Weighted clusters for the spin-1/2 XXZ model on a partly diamond-decorated square-octagon lattice, J = (1, 1, 1), Δ = 0.5

Spins 1/2 sit on the infinite square-octagon lattice with each bond of one kind replaced by a bonded pair of sites, each joined to both its ends. Its 2D cell has eight sites (A1 to A4, B1 to B4), and A4(−1,0) is A4 shifted by (−1,0) cells. Each cell's 14 bonds form three symmetry classes:
class 1, J₁ = 1: A1–A3, A1–A4(−1,0), A2–A3(0,−1), A2–A4(−1,−1) (original bonds, making squares)
class 2, J₂ = 1: A1–B1, A1–B3, A2–B1, A2–B3, A3–B2, A3–B4, A4–B2, A4–B4 (making squares)
class 3, J₃ = 1: B1–B3, B2–B4 (making dimers)
H = Σ J (SˣᵢSˣⱼ + SʸᵢSʸⱼ + Δ SᶻᵢSᶻⱼ) counts each bond once, with Δ = 0.5 and ħ = 1. Bound the ground-state energy per site, e.

Bounds are rounded outwards (lower ones down, upper ones up). Unless stated otherwise, gaps and percentages come from the printed numbers.

Let t₁, t₂, t₃ be the means of ⟨SˣSˣ + SʸSʸ⟩ over each class and z₁, z₂, z₃ those of ⟨SᶻSᶻ⟩ over each class. Then e = 0.5 t₁ + t₂ + 0.25 t₃ + 0.25 z₁ + 0.5 z₂ + 0.125 z₃. One bond splits by its total Sᶻ, with levels −0.625, 0.375, 0.125. Term by term, e ≥ −(7/4) × 0.625 > −1.0938.

Any state bounds e from above. These repeat a unit along the given cell vectors, perhaps with commuting or disjoint gates on top, so that interval arithmetic can evaluate them on the infinite lattice.
optimized unit | repeated by | e ≤
eight unentangled spins | (1,0) (0,1) | −0.3125 + 10⁻⁶
eight spins with 14 commuting gates exp(−iθSᶻSᶻ), one a bond, in local axes | (1,0) (0,1) | −0.3973
one 16-site cluster | (1,1) (1,−1) | −0.4016
one 16-site cluster joined by two 4-site gates | (1,1) (1,−1) | −0.4106

For Anderson's cluster bound, spread one cell's total couplings, 4 for t₁, 8 for t₂, 2 for t₃, 2 for z₁, 4 for z₂ and 1 for z₃, over the matching terms in a cluster, to make an operator W. Averaged over its symmetry copies, ⟨W⟩ = 8e in the ground state, so e ≥ λ/8 for its lowest eigenvalue λ. The weights can be tuned, and other terms added with weights that cancel over equivalent places, since neither changes that average. These are six of 46 clusters tried with tuned weights, each the best trade-off of bound and simplicity in its size range, except V, picked as a weaker contrast:
I, A1 with its four neighbours and one further site: A1, B1, B3, A2, A3, A4(−1,0)
II, a class-1 bond with its six neighbours: A1, A3, A2(0,1), A4(−1,0), B1, B2, B3, B4
III, a class-1 bond with its six neighbours and two further sites: A1, A3, A2(0,1), A4(−1,0), B1, B2, B3, B4, A2, A4
IV, A1 with its four neighbours and seven further sites: A1, A4(−1,0), A3, B1, B3, A2, A2(0,1), B2(−1,0), B4(−1,0), A3(−1,0), B2, B4
V, a class-1 square with its eight neighbours: A1, A3, A2(0,1), A4(−1,0), B1, B2, B3, B4, B1(0,1), B2(−1,0), B3(0,1), B4(−1,0)
VI, A1 with its four neighbours and nine further sites: A1, B1, B3, A2, A3, A4(−1,0), A2(0,1), B1(0,1), B3(0,1), A1(0,1), B2, B4, B2(−1,0), B4(−1,0)

The table has certified lower bounds on e, with the number of free weights in brackets. The gap is from a row's best bound to the best trial state's energy, relative to that energy's magnitude, 0.4106.
cluster | sites | bonds by class | equal weights | tuned weights | added pair terms | added four-site terms | gap | seconds
I | 6 | 2+4+1 | −0.4788 | −0.4568 (2) | none free | −0.4568 (3) | 11% | 0.3
II | 8 | 4+4+2 | −0.4820 | −0.4437 (4) | −0.4429 (6) | −0.4424 (40) | 7.7% | 0.9
III | 10 | 4+8+2 | −0.4852 | −0.4348 (6) | −0.4303 (10) | not run | 4.8% | 1
IV | 12 | 4+10+3 | −0.4790 | −0.4296 (18) | −0.4259 (52) | not run | 3.7% | 5
V | 12 | 4+8+4 | −0.4363 | none free | none free | none free | 6.3% | 0.4
VI | 14 | 4+12+4 | −0.4562 | −0.4277 (6) | −0.4247 (16) | not run | 3.4% | 6
On VI, tuned weights close 63% of the gap from −0.4562 and added pair terms 6.6%. The 10 sites of III beat the 12 of V by 0.006.

Number the sites of VI from 1 to 14. Each row's terms share its weight evenly.
for | terms | equal weight | mean in a ground state of that W | tuned weight
t₁ | 1–5, 1–6, 5–7, 6–7 | 4 | −0.307 | 4
t₂ | 1–2, 1–3, 7–8, 7–9 | 8/3 | −0.244 | 5.85
t₂ | 2–4, 3–4, 8–10, 9–10 | 8/3 | −0.343 | 0.04
t₂ | 5–11, 5–12, 6–13, 6–14 | 8/3 | 0.000 | 2.11
t₃ | 2–3, 8–9 | 1 | 0.201 | 1.28
t₃ | 11–12, 13–14 | 1 | −0.500 | 0.72
z₁ | 1–5, 1–6, 5–7, 6–7 | 2 | −0.089 | 2
z₂ | 1–2, 1–3, 7–8, 7–9 | 4/3 | −0.062 | 0.59
z₂ | 2–4, 3–4, 8–10, 9–10 | 4/3 | −0.145 | 1.29
z₂ | 5–11, 5–12, 6–13, 6–14 | 4/3 | 0.000 | 2.12
z₃ | 2–3, 8–9 | 0.5 | 0.050 | 0.48
z₃ | 11–12, 13–14 | 0.5 | −0.250 | 0.52
Equal weights let t₂ be −0.343 on 2–4 but 0.000 on the equivalent 5–11. Tuning gives these two terms the weights 0.010 and 0.53, and both means become −0.316 in a mixture of the tuned W's lowest states. For total Sᶻ = 0, 1, 2, 3, 4, W's lowest levels are −3.4215, −3.4215, −3.2961, −3.0541, −2.6104, and no other sector goes below the least of them. With these rounded weights, interval Cholesky factorization proves W ≥ −3.4215, so e ≥ −0.4277.

That optimum still tells apart operators that the lattice makes equivalent. Added terms equalize the sets (a), (b) and (c) in turn, each the best of up to four tried, using three of the ten further free weights.
set | added terms | mean just before its turn | weight
(a) | SˣSˣ + SʸSʸ on 2–8, 3–9 | 0.153 | −0.2
(a) | SˣSˣ + SʸSʸ on 11–13, 12–14 | 0.249 | 0.2
(b) | SˣSˣ + SʸSʸ on 2–9, 3–8 | 0.147 | −0.16
(b) | SˣSˣ + SʸSʸ on 11–14, 12–13 | 0.247 | 0.16
(c) | Sᶻ₂Sᶻ₈, Sᶻ₃Sᶻ₉ | −0.003 | −0.05
(c) | Sᶻ₁₁Sᶻ₁₃, Sᶻ₁₂Sᶻ₁₄ | 0.030 | 0.05
The twelve earlier weights are now 4, 4.64, 0.31, 3.05, 1.45, 0.55, 2, 1.54, 1.28, 1.18, 0.99, 0.01. With this rounding, W ≥ −3.3980, so e ≥ −0.4248, a gain of 0.0029. With unrounded weights, the three steps bring 63.5%, 30.6% and 5.9% of the gain. The table's −0.4247 comes from a separate certificate, with all 16 free weights tuned to seven decimals.

The best lower bound is the table's entry for VI with added pair terms, whose certificate isn't printed. So −0.4247 ≤ e ≤ −0.4106, which is 0.0981 to 0.1122 below the unentangled state's −0.3125. Diagonalizing 16 sites with periods (1,1) (1,−1) gives an uncertified −0.4242.
uncertified mean | optimum of cluster VI | best trial state | difference × coefficient in e
t₁ | −0.2100 | −0.2081 | 0.0010
t₂ | −0.3106 | −0.3029 | 0.0077
t₃ | 0.2075 | 0.2094 | 0.0005
z₁ | −0.0465 | −0.0459 | 0.0002
z₂ | −0.1093 | −0.0993 | 0.0050
z₃ | 0.0425 | 0.0406 | −0.0002
The last column adds up to 0.0142, which differs from cluster VI's gap of 0.0141 owing to rounding.

Retuning cluster IV, without added terms, at other values of Δ gives these bounds, beside some of its uncertified means:
Δ | e ≥ | z₁ | z₂ | z₃
−0.1 | −0.3677 | −0.03 | −0.07 | 0.04
0.1 | −0.3856 | −0.04 | −0.09 | 0.03
0.3 | −0.4062 | −0.04 | −0.10 | 0.03
0.7 | −0.4559 | −0.06 | −0.12 | 0.05
0.9 | −0.4855 | −0.07 | −0.14 | 0.07
1.3 | −0.5569 | −0.12 | −0.17 | 0.12
Used as a trial state at another Δ, the original ground state has energy e + (0.5 z₁ + z₂ + 0.25 z₃)(Δ − 0.5), which can't be below that row's bound. Since e ≤ −0.4106, Δ = 1.3 gives 0.5 z₁ + z₂ + 0.25 z₃ ≥ (−0.5569 + 0.4106)/0.8 ≥ −0.183 and Δ = −0.1 gives 0.5 z₁ + z₂ + 0.25 z₃ ≤ (−0.3677 + 0.4106)/(−0.6) ≤ −0.071.